Quantum bond vibrations in a C₁₂H₁₀ skeleton with one five-membered ring and one six-membered ring

In a Su–Schrieffer–Heeger model without Coulomb terms, 12 π electrons in all, each of spin ½, move on 12 carbon atoms, bonded along 1–2–3–4–5–6–7–8, 3–7, 5–12–11–10–9–6. The one-electron matrix h has −t on each of the 13 bonds, and each t is the coordinate of its own untruncated oscillator, with the potential (t − 1)²/κ and the quantum ω. In units of an unstrained bond's hopping, κ = 0.5 and ω = 0.1. Enclose the ground energy E, counted from the free oscillators' zero-point energy.

Bounds are rounded outwards (lower ones down, upper ones up), and both terms of a bond's energy are rounded so as to lower it. The tables' gaps come from the printed numbers.

At t = 1, det(x + h) = x¹² − 13x¹⁰ + 60x⁸ − 2x⁷ − 123x⁶ + 8x⁵ + 115x⁴ − 10x³ − 43x² + 4x + 4. The occupied Hückel levels are −2.431, −1.768, −1.302, −1.188, −0.746, −0.463, which before rounding give −15.795. A Lewis structure that doubles 1–2, 3–4, 5–12, 6–9, 7–8, 10–11, at t = 1.5, gives E ≤ −6·2.5 = −15.

At any geometry the electrons' energy is at least −tr|X|, with X = h − μ, and tr|X| ≤ tr(A + XA⁻¹X)/2 for every matrix A > 0. That is quadratic in the t's, so H lies above a set of softened harmonic oscillators. For μ = 0 and a diagonal A, each atom adds −A/2. A bond gains −ct², with c the mean of 1/A on its two atoms, and its ground energy is −c/(1 − κc) + (ω/2)(√(1 − κc) − 1).
A = 2, as in McClelland's bound, gives E ≥ −12·1 − 13(0.6667 + 0.0067) = −20.7542. Better, take A = 1.4 on the two atoms with one bond, 1.9 on the six atoms with two bonds and 2.3 on the four atoms with three bonds:
one bond of type 1–2: c = 165/266, 1 − κc = 367/532, energy −0.8992 − 0.0085
one bond of type 1–3: c = 185/322, 1 − κc = 459/644, energy −0.8062 − 0.0078
three bonds of type 2–2: c = 10/19, 1 − κc = 14/19, energy −0.7143 − 0.0071
five bonds of type 2–3: c = 210/437, 1 − κc = 332/437, energy −0.6326 − 0.0065
three bonds of type 3–3: c = 10/23, 1 − κc = 18/23, energy −0.5556 − 0.0058
So E ≥ −(2·1.4 + 6·1.9 + 4·2.3)/2 − 1·0.9077 − 1·0.814 − 3·0.7214 − 5·0.6391 − 3·0.5614 = −20.4656.

From above, relaxing the bonds to t = 1 + κp, with p the bond order, moves the levels to −3.10, −2.32, −1.73, −1.56, −1.05, −0.71, at an elastic cost of 2.599. From the unrounded levels, that determinant gives E ≤ −18.366, and mixing in states with one phonon and one electron–hole pair gives E ≤ −18.396 (20 ms). The unrounded levels' HOMO–LUMO gap goes from 0.764 to 1.215. The tables give upper minus lower bound relative to the upper bound's gain over Hückel, here 2.601. The choice A = |X|, with μ at the Fermi level, makes the inequality exact at one geometry. At the relaxed one its diagonal is 1.34, 1.80, 1.96, 1.60, 2.04, 1.97, 2.05, 1.24, 1.73, 1.75, 1.77, 1.71. The first two rows are worked above, and each later bound is a separate certificate with a full matrix A.
A | E ≥ | gap
a number | −20.7542 | 91%
by number of bonds | −20.4656 | 80%
|X| with every t ≈ 1.30 | −18.646 | 9.6%
|X| at the relaxed geometry | −18.499 | 4.0%
optimized (0.1 s) | −18.498 | 3.9%

At the relaxed geometry the comparison potential touches the true one and is convex, so for classical nuclei that geometry is the global minimum (to 10⁻⁶ in energy). The optimized A leaves frequencies of 0.70, 0.72, 0.74, 0.76, 0.77, 0.78, 0.81, 0.82, 0.84, 0.85, 0.86, 0.86, 0.88 times ω. Against the determinant it loses 0.132, 0.93% of that in the potential's minimum and 99.07% in zero-point energy, while the phonon admixture gains 0.030. Uncertified:
bonds | Hückel p | relaxed t | mean t in the lower bound
1–2 | 0.89 | 1.46 | 1.46
2–3 | 0.44 | 1.19 | 1.19
3–4 | 0.73 | 1.39 | 1.38
3–7 | 0.40 | 1.18 | 1.18
4–5 | 0.47 | 1.21 | 1.22
5–6 | 0.55 | 1.28 | 1.28
5–12 | 0.59 | 1.30 | 1.30
6–7 | 0.39 | 1.17 | 1.18
6–9 | 0.62 | 1.32 | 1.31
7–8 | 0.81 | 1.43 | 1.42
9–10 | 0.67 | 1.34 | 1.33
10–11 | 0.64 | 1.32 | 1.32
11–12 | 0.68 | 1.34 | 1.34

one change | range of relaxed t | E ≥, relaxed A | E ≥, optimized A | E ≤ | gap
ω = 0.03 | as above | −18.407 | −18.407 | −18.376 | 1.2%
ω = 0.3 | as above | −18.764 | −18.752 | −18.450 | 11%
ω = 0.5 | as above | −19.028 | −18.998 | −18.496 | 19%
ω = 1 | as above | −19.690 | −19.585 | −18.588 | 36%
κ = 0.1 | 1.04 to 1.09 | −16.337 | −16.337 | −16.312 | 4.8%
κ = 0.2 | 1.08 to 1.18 | −16.878 | −16.877 | −16.831 | 4.4%
κ = 0.3 | 1.11 to 1.27 | −17.418 | −17.417 | −17.351 | 4.2%
κ = 1.2 | 1.36 to 2.14 | −22.301 | −22.298 | −22.105 | 3.1%
κ = 1.5 | 1.42 to 2.43 | −23.942 | −23.938 | −23.716 | 2.8%